6 to 78 fermions held together by an exponential well

N identical fermions move in the three-dimensional continuum at zero total momentum, with H = Σpᵢ²/2m + Σv(rᵢⱼ) over all pairs and v(r) = −4 exp(−r). Units are ħ = m = 1. They have four spin states. Bound the bottom E of the spectrum when these hold 2 + 2 + 1 + 1, 5 + 5 + 5 + 4, 7 + 7 + 7 + 6 or 20 + 20 + 19 + 19 particles.

Bounds are rounded outwards (lower ones down, upper ones up), with each boson energy in the summary rounded up. Gaps come from the printed numbers.

Pairs. At zero total momentum H is the sum over pairs of ap² + v with a = 2/N (Hall–Post), so an even pair is above that operator's lowest even level, and an odd pair above its lowest odd one (0 if there is none). Even pairs outnumber odd ones by at most Σ(column − row) over the Young diagram whose columns are the spin populations.
Stars. H is also half the sum, over each choice of a central particle, of the others moving independently around it in ap² + v with a = 1/(N − 1) (Lévy-Leblond). They must fill its levels by Pauli's rule. Let Fₙ be the sum of the lowest n states; labels such as 1p count the levels within a partial wave. A spin state with n particles then contributes [(N − n)Fₙ + nFₙ₋₁]/2.
Upper bounds come from determinants of oscillator orbitals, the lowest being exp(−r²/2s), filled in the order x, y, z, xx, xy, xz, yy, …. With Q quanta, their internal kinetic energy is (Q + (3/2)(N − 1))/2s, and their potential energy is a sum of Talmi integrals Iₖ, the means of v in the densities r²ᵏ exp(−r²/2s). As v is concave in r², any tangent α + λr² lies above it, and that solvable problem bounds E from the same side (envelope theory).

N = 2 + 2 + 1 + 1. At a = 1/3 the even and odd levels are at least −0.9923 and −0.2290. The diagram gives 5, so at least 5 of the 15 pairs are odd, and E ≥ 10 × (−0.9923) + 5 × (−0.2290) ≥ −11.07. At a = 1/5 the lowest states are at or above −1.3249 (1s) and −0.5430 (1p ×3), so E ≥ 4 F₂ + 7 F₁ = 4 × (−1.8679) + 7 × (−1.3249) ≥ −16.75. The determinant has Q = 2 and ⟨H⟩ = 4.75/s + (39/4)I₀ + (9/2)I₁ + (3/4)I₂. At s = 0.482, I₀, I₁, … ≈ −1.4618, −1.0169, −0.75901, so ⟨H⟩ ≈ 9.855 − 19.398 and E ≤ −9.54. The tangent at r = 1.3 has α ≈ −1.799 and λ ≈ 0.4193, so E ≤ 15α + 9.5√(12λ) ≤ −5.67.

N = 5 + 5 + 5 + 4. At a = 2/19 the even and odd levels are at least −1.723 and −0.979. The diagram gives −9, so at least 90 of the 171 pairs are odd, and E ≥ 81 × (−1.723) + 90 × (−0.979) ≥ −227.7. At a = 1/18 the lowest states are at or above −2.083 (1s), −1.409 (1p ×3) and −1.070 (2s), so E ≥ 21 F₅ + 15 F₄ + 2 F₃ = 21 × (−7.380) + 15 × (−6.310) + 2 × (−4.901) ≥ −259.5. The determinant has Q = 18 and ⟨H⟩ = 22.5/s + (3783/64)I₀ + (591/8)I₁ + (699/32)I₂ + (45/4)I₃ + (315/64)I₄. At s = 0.194, I₀, I₁, … ≈ −2.06545, −1.63786, −1.35934, −1.15828, −1.00453, so ⟨H⟩ ≈ 115.98 − 290.75 and E ≤ −174.7. The tangent at r = 0.946 has α ≈ −2.2878 and λ ≈ 0.82091, so E ≤ 171α + 45√(38λ) ≤ −139.8.

N = 7 + 7 + 7 + 6. At a = 2/27 the even and odd levels are at least −1.927 and −1.218. The diagram gives −39, so at least 195 of the 351 pairs are odd, and E ≥ 156 × (−1.927) + 195 × (−1.218) ≥ −538.2. At a = 1/26 the lowest states are at or above −2.271 (1s), −1.643 (1p ×3), −1.309 (2s) and −1.166 (1d ×5), so E ≥ 30 F₇ + 21 F₆ + 3 F₅ = 30 × (−10.841) + 21 × (−9.675) + 3 × (−8.509) ≥ −554.0. The determinant has Q = 34 and ⟨H⟩ = 36.5/s + (1593/16)I₀ + (1139/8)I₁ + 37I₂ + (365/8)I₃ + (423/16)I₄. At s = 0.154, I₀, I₁, … ≈ −2.211, −1.798, −1.523, −1.320, −1.163, so ⟨H⟩ ≈ 237.0 − 623.4 and E ≤ −386.4. The tangent at r = 0.894 has α ≈ −2.3674 and λ ≈ 0.91503, so E ≤ 351α + 73√(54λ) ≤ −317.8.

N = 20 + 20 + 19 + 19. At a = 1/39 the even and odd levels are at least −2.462 and −1.886. The diagram gives −607, so at least 1805 of the 3003 pairs are odd, and E ≥ 1198 × (−2.462) + 1805 × (−1.886) ≥ −6354. At a = 1/77 the lowest states are at or above −2.742 (1s), −2.254 (1p ×3), −1.963 (2s), −1.863 (1d ×5), −1.641 (2p ×3) and −1.535 (1f ×7), so E ≥ 58 F₂₀ + 79 F₁₉ + 19 F₁₈ = 58 × (−36.450) + 79 × (−34.915) + 19 × (−33.380) ≥ −5507. The determinant has Q = 174 and ⟨H⟩ = 144.75/s + ⟨V⟩. At s = 0.0743, ⟨H⟩ ≈ 1948.18 − 6188.17 and E ≤ −4239. The tangent at r = 0.719 has α ≈ −2.6496 and λ ≈ 1.3553, so E ≤ 3003α + 289.5√(156λ) ≤ −3747.

Summary. The first bound puts every pair in the even level. The gap is between the best lower bound and the upper one, relative to the size of the lower bound.
N | no Pauli rule | parity | stars | upper bound | gap
2 + 2 + 1 + 1 | −14.89 | −11.07 | −16.75 | −9.54 | 14% (parity)
5 + 5 + 5 + 4 | −294.7 | −227.7 | −259.5 | −174.7 | 23% (parity)
7 + 7 + 7 + 6 | −676.4 | −538.2 | −554.0 | −386.4 | 28% (parity)
20 + 20 + 19 + 19 | −7394 | −6354 | −5507 | −4239 | 23% (stars)
Subtracting the energy of a Gaussian state of as many bosons proves that antisymmetry costs at least −11.07 + 14.45 = 3.38 for N = 6, −227.7 + 291.9 = 64.2 for N = 19, −538.2 + 671.4 = 133.2 for N = 27 and −5507 + 7367 = 1860 for N = 78.